The least kinetic energy at given moments

(a) A state of a particle on the line has ⟨t⟩ = 4/13, ⟨t²⟩ = 23/65, ⟨t³⟩ = 12/65 and ⟨t⁴⟩ = 99/455, where t = tanh x. Bound the least possible value T of ‖∇ψ‖² for such a state, with ‖ψ‖ = 1.
(b) As in (a), with ⟨t⟩ = 4/21, ⟨t²⟩ = 31/147, ⟨t³⟩ = 4/49 and ⟨t⁴⟩ = 41/441.
(c) As in (a), with ⟨t⟩ = 4/29, ⟨t²⟩ = 13/87, ⟨t³⟩ = 4/87 and ⟨t⁴⟩ = 49/957.

Bounds are rounded outwards (lower ones down, upper ones up). Gaps and percentages come from the rounded numbers as printed.

(a) Every real W(x) gives T ≥ ⟨W′ − W²⟩. For W = ΣaᵢWᵢ that is a·b − a·Ma, with bᵢ = ⟨Wᵢ′⟩ and Mᵢⱼ = ⟨WᵢWⱼ⟩, and it is largest at Ma = b/2.

Take W₁ = 1:
  b₁ = 0
  M₁₁ = 1
That gains nothing.

Add W₂ = t:
  b₂ = ⟨−t² + 1⟩ = −23/65 + 1 = 42/65
  M₁₂ = ⟨t⟩ = 4/13
  M₂₂ = ⟨t²⟩ = 23/65
The best field is W = 91t/73 − 28/73, so T ≥ ((91/73)·(42/65))/2 = 147/365 > 0.40273.

Add W₃ = t²:
  b₃ = ⟨−2t³ + 2t⟩ = −24/65 + 8/13 = 16/65
  M₁₃ = ⟨t²⟩ = 23/65
  M₂₃ = ⟨t³⟩ = 12/65
  M₃₃ = ⟨t⁴⟩ = 99/455
The best field is W = 3570t²/8749 + 9863t/8749 − 4298/8749, so T ≥ ((9863/8749)·(42/65) + (3570/8749)·(16/65))/2 > 0.41443.

The given moments are those of ψ = (1 + t/2)φ with φ = sech x, as follows from (n + 2)⟨tⁿ⁺¹⟩ = n⟨tⁿ⁻¹⟩ under φ². In those averages
  norm = ⟨t²/4 + t + 1⟩ = 1/12 + 1 = 13/12
  kinetic = ⟨t⁴ + 2t³ − t + 1/4⟩ = 1/5 + 1/4 = 9/20
so T ≤ (9/20)/(13/12) = 27/65 < 0.41539.

So 0.41443 ≤ T ≤ 0.41539, a gap of 0.23% of the upper bound. The successive lower bounds 0.40273 and 0.41443 reach 97.0% and 99.77% of it.

(b) Take W₁ = 1:
  b₁ = 0
  M₁₁ = 1
That gains nothing.

Add W₂ = t:
  b₂ = ⟨−t² + 1⟩ = −31/147 + 1 = 116/147
  M₁₂ = ⟨t⟩ = 4/21
  M₂₂ = ⟨t²⟩ = 31/147
The best field is W = 174t/77 − 232/539, so T ≥ ((174/77)·(116/147))/2 = 3364/3773 > 0.89159.

Add W₃ = t²:
  b₃ = ⟨−2t³ + 2t⟩ = −8/49 + 8/21 = 32/147
  M₁₃ = ⟨t²⟩ = 31/147
  M₂₃ = ⟨t³⟩ = 4/49
  M₃₃ = ⟨t⁴⟩ = 41/441
The best field is W = 3150t²/8039 + 17418t/8039 − 3982/8039, so T ≥ ((17418/8039)·(116/147) + (3150/8039)·(32/147))/2 > 0.89753.

The given moments are those of ψ = (1 + t/2)φ with φ = sech²x, as follows from (n + 4)⟨tⁿ⁺¹⟩ = n⟨tⁿ⁻¹⟩ under φ². In those averages
  norm = ⟨t²/4 + t + 1⟩ = 1/20 + 1 = 21/20
  kinetic = ⟨9t⁴/4 + 6t³ + 5t²/2 − 2t + 1/4⟩ = 27/140 + 1/2 + 1/4 = 33/35
so T ≤ (33/35)/(21/20) = 44/49 < 0.89796.

So 0.89753 ≤ T ≤ 0.89796, a gap of 0.048% of the upper bound. The successive lower bounds 0.89159 and 0.89753 reach 99.29% and 99.952% of it.

(c) Take W₁ = 1:
  b₁ = 0
  M₁₁ = 1
That gains nothing.

Add W₂ = t:
  b₂ = ⟨−t² + 1⟩ = −13/87 + 1 = 74/87
  M₁₂ = ⟨t⟩ = 4/29
  M₂₂ = ⟨t²⟩ = 13/87
The best field is W = 1073t/329 − 148/329, so T ≥ ((1073/329)·(74/87))/2 = 1369/987 > 1.387031.

Add W₃ = t²:
  b₃ = ⟨−2t³ + 2t⟩ = −8/87 + 8/29 = 16/87
  M₁₃ = ⟨t²⟩ = 13/87
  M₂₃ = ⟨t³⟩ = 4/87
  M₃₃ = ⟨t⁴⟩ = 49/957
The best field is W = 2178t²/5653 + 18013t/5653 − 2810/5653, so T ≥ ((18013/5653)·(74/87) + (2178/5653)·(16/87))/2 > 1.390585.

The given moments are those of ψ = (1 + t/2)φ with φ = sech³x, as follows from (n + 6)⟨tⁿ⁺¹⟩ = n⟨tⁿ⁻¹⟩ under φ². In those averages
  norm = ⟨t²/4 + t + 1⟩ = 1/28 + 1 = 29/28
  kinetic = ⟨4t⁴ + 12t³ + 7t² − 3t + 1/4⟩ = 4/21 + 1 + 1/4 = 121/84
so T ≤ (121/84)/(29/28) = 121/87 < 1.390805.

So 1.390585 ≤ T ≤ 1.390805, a gap of 0.016% of the upper bound. The successive lower bounds 1.387031 and 1.390585 reach 99.73% and 99.984% of it.